Lehmann's bounds on two ¹Σ⁺ levels of LiHeH⁴⁺ (line, R = 0.8 bohr)

Two electrons move in the continuum around fixed nuclei: He, Li and H lie on a line in that order, with spacing R, where R = 0.8. In atomic units Ĥ = h₁ + h₂ + 1/r₁₂, with h = −∇²/2 − 2/r_He − 3/r_Li − 1/r_H. Energies omit the nuclear repulsion, 3/0.8 + 6/0.8 + 2/1.6 = 12.5. The point group is C∞v, of whose rotations about the z axis only multiples of 45° are used to sort the states. In the sector ¹Σ⁺ (totally symmetric), the levels are E₀ ≤ E₁ ≤ …, with each multiplet counted once. Enclose the lowest few together.

Energy bounds are rounded outwards (lower ones and ρ down, upper ones up), and certified gaps are rounded up. The height above E₀ and its percentage come from the printed bounds.

The states of h below −0.88 are counted by the eigenvalues above 1 of its Birman–Schwinger kernel. Expanding that in 1950 Sturmians, with a bound on the rest, shows that eigenvalue number 31 is at most 0.94, so there are only 30: 10×σ + 6×π + 3×δ + φ. Gaussian orbitals |i⟩ approximate those, and 5×σ + 3×π + δ more allow for correlation. Bounds on their residuals prove h ≥ Σ eᵢ|i⟩⟨i| − 0.88(1 − P), where P projects on all 43. These are the main ones used below, with their radius about the centre of charge, their mean inverse distance from each kind of centre (which shows where they sit) and their e:

orbital | √⟨r²⟩ | ⟨1/r_He⟩ | ⟨1/r_Li⟩ | ⟨1/r_H⟩ | e
1σ | 0.558 | 1.47 | 2.98 | 1.15 | −8.320
2σ | 0.954 | 2.02 | 1.38 | 1.04 | −4.967
3σ | 1.45 | 0.76 | 1.21 | 1.19 | −3.276
4σ | 1.7 | 0.85 | 0.73 | 0.84 | −2.316
5σ | 2.2 | 0.71 | 0.62 | 0.51 | −2.012
6σ | 3.0 | 0.41 | 0.56 | 0.52 | −1.591

Without repulsion a configuration has its bare energy, the sum of its e. A state with an electron outside P is only known to lie above −8.320 − 0.88 = −9.200, a ceiling on every bound from these orbitals. Bazley's projection restores part of the repulsion: by Cauchy–Schwarz, 1/r₁₂ is at least the operator that is (Q r₁₂ Q)⁻¹ on a set Q of configurations and 0 elsewhere, so that replacement lowers every level.

Alone in Q, a configuration is lifted by 1/⟨r₁₂⟩, which is less than its true ⟨1/r₁₂⟩, while the others stay at their bare energies. The lowest few are:

sector | configuration | bare | ⟨r₁₂⟩ | bare + 1/⟨r₁₂⟩ | ⟨1/r₁₂⟩
¹Σ⁺ | (1σ)² | −8.320 − 8.320 = −16.640 | 0.7090 | −15.23 | 1.90
¹Σ⁺ | 1σ 2σ | −8.320 − 4.967 = −13.287 | 0.8988 | −12.17 | 1.49
¹Σ⁺ | 1σ 3σ | −8.320 − 3.276 = −11.596 | 1.395 | −10.88 | 1.07
¹Σ⁺ | 1σ 4σ | −8.320 − 2.316 = −10.636 | 1.677 | −10.04 | 0.746
¹Σ⁺ | 1σ 5σ | −8.320 − 2.012 = −10.332 | 2.168 | −9.87 | 0.623
¹Σ⁺ | (2σ)² | −4.967 − 4.967 = −9.934 | 1.140 | −9.06 | 1.26
¹Σ⁺ | 1σ 6σ | −8.320 − 1.591 = −9.911 | 2.816 | −9.56 | 0.506

That projection supplies a ρ ≤ Eₙ. Take the lowest n Ritz functions ψ of K correlated Gaussians, with upper bounds λ and residuals r = (Ĥ − λ)ψ. If their matrix of (Ĥ − x)(Ĥ − ρ) has k negative eigenvalues, then at least k levels lie between x and ρ, so Eₙ₋ₖ > x. That is Lehmann's bound. Even with half its kinetic energy, h is certified to stay above −13.2. So with T the electrons' kinetic energy and any s > 0, Ĥ + c ≥ (T + s)/2 for c = 26.4 + s/2. Dividing the product by Ĥ + c gives a weighted bound, in which (ρ + c)μ takes the place of ‖r‖² when x is near λ, for a certified μ ≥ 2⟨r|(T + s)⁻¹|r⟩. For comparison, "one by one" estimates the gap from applying that to single functions from the top down, each taking as its ρ the better of the result for the level above and Bazley's bound on it.

¹Σ⁺ has 15·16/2 (σ⊗σ) + 9·10/2 (π⊗π) + 4·5/2 (δ⊗δ) + 1·2/2 (φ⊗φ) = 176 configurations. With Q made from the lowest orbitals:

orbitals | size of Q | E₀ ≥ | E₁ ≥ | E₂ ≥
1 | 1 | −15.230 | −13.287 | −11.596
2 | 3 | −15.200 | −12.156 | −11.596
4 | 4 | −15.189 | −12.156 | −11.596
5 | 7 | −15.136 | −12.154 | −10.814
8 | 13 | −15.135 | −12.137 | −10.811
13 | 22 | −15.127 | −12.107 | −10.809
18 | 47 | −15.115 | −12.103 | −10.779
30 | 83 | −15.107 | −12.093 | −10.769
37 | 113 | −15.090 | −12.064 | −10.759
43 | 176 | −14.974 | −11.975 | −10.671

Take n = 2, ρ = −10.671, s = 5 and c = 28.9. In brackets is each Ritz value's gap to its weighted lower bound, with both rounded outwards:

K | λ₀ | λ₁ | seconds
8 | −14.771 (0.830) | −11.729 (3.734) | 0.5
16 | −14.847 (0.256) | −11.850 (1.489) | 1
32 | −14.865 (0.064) | −11.888 (0.413) | 1.9
64 | −14.8707 (0.0093) | −11.899 (0.055) | 5.2
128 | −14.8714 (0.0012) | −11.9012 (0.0062) | 15
256 | −14.871534 (0.000097) | −11.90135 (0.00059) | 54

At K = 256, the certified gaps compare with the estimates from the matrix's diagonal alone:

level | ‖r‖²/(ρ − λ) | unweighted gap | μ(ρ + c)/(ρ − λ) | weighted gap | one by one
E₀ | 0.740/4.200534 ≈ 0.18 | 0.18 | 2.20×10⁻⁵·18.229/4.200534 ≈ 9.5×10⁻⁵ | 0.000097 | 0.00013
E₁ | 0.820/1.23035 ≈ 0.67 | 0.67 | 3.86×10⁻⁵·18.229/1.23035 ≈ 0.00057 | 0.00059 | 0.00057

level | leading configurations (uncertified) | best enclosure | height above E₀
E₀ | (1σ)² 98% | [−14.871631, −14.871534] | —
E₁ | 1σ 2σ 96% | [−11.90194, −11.90135] | [2.969594, 2.970281] (±0.012%)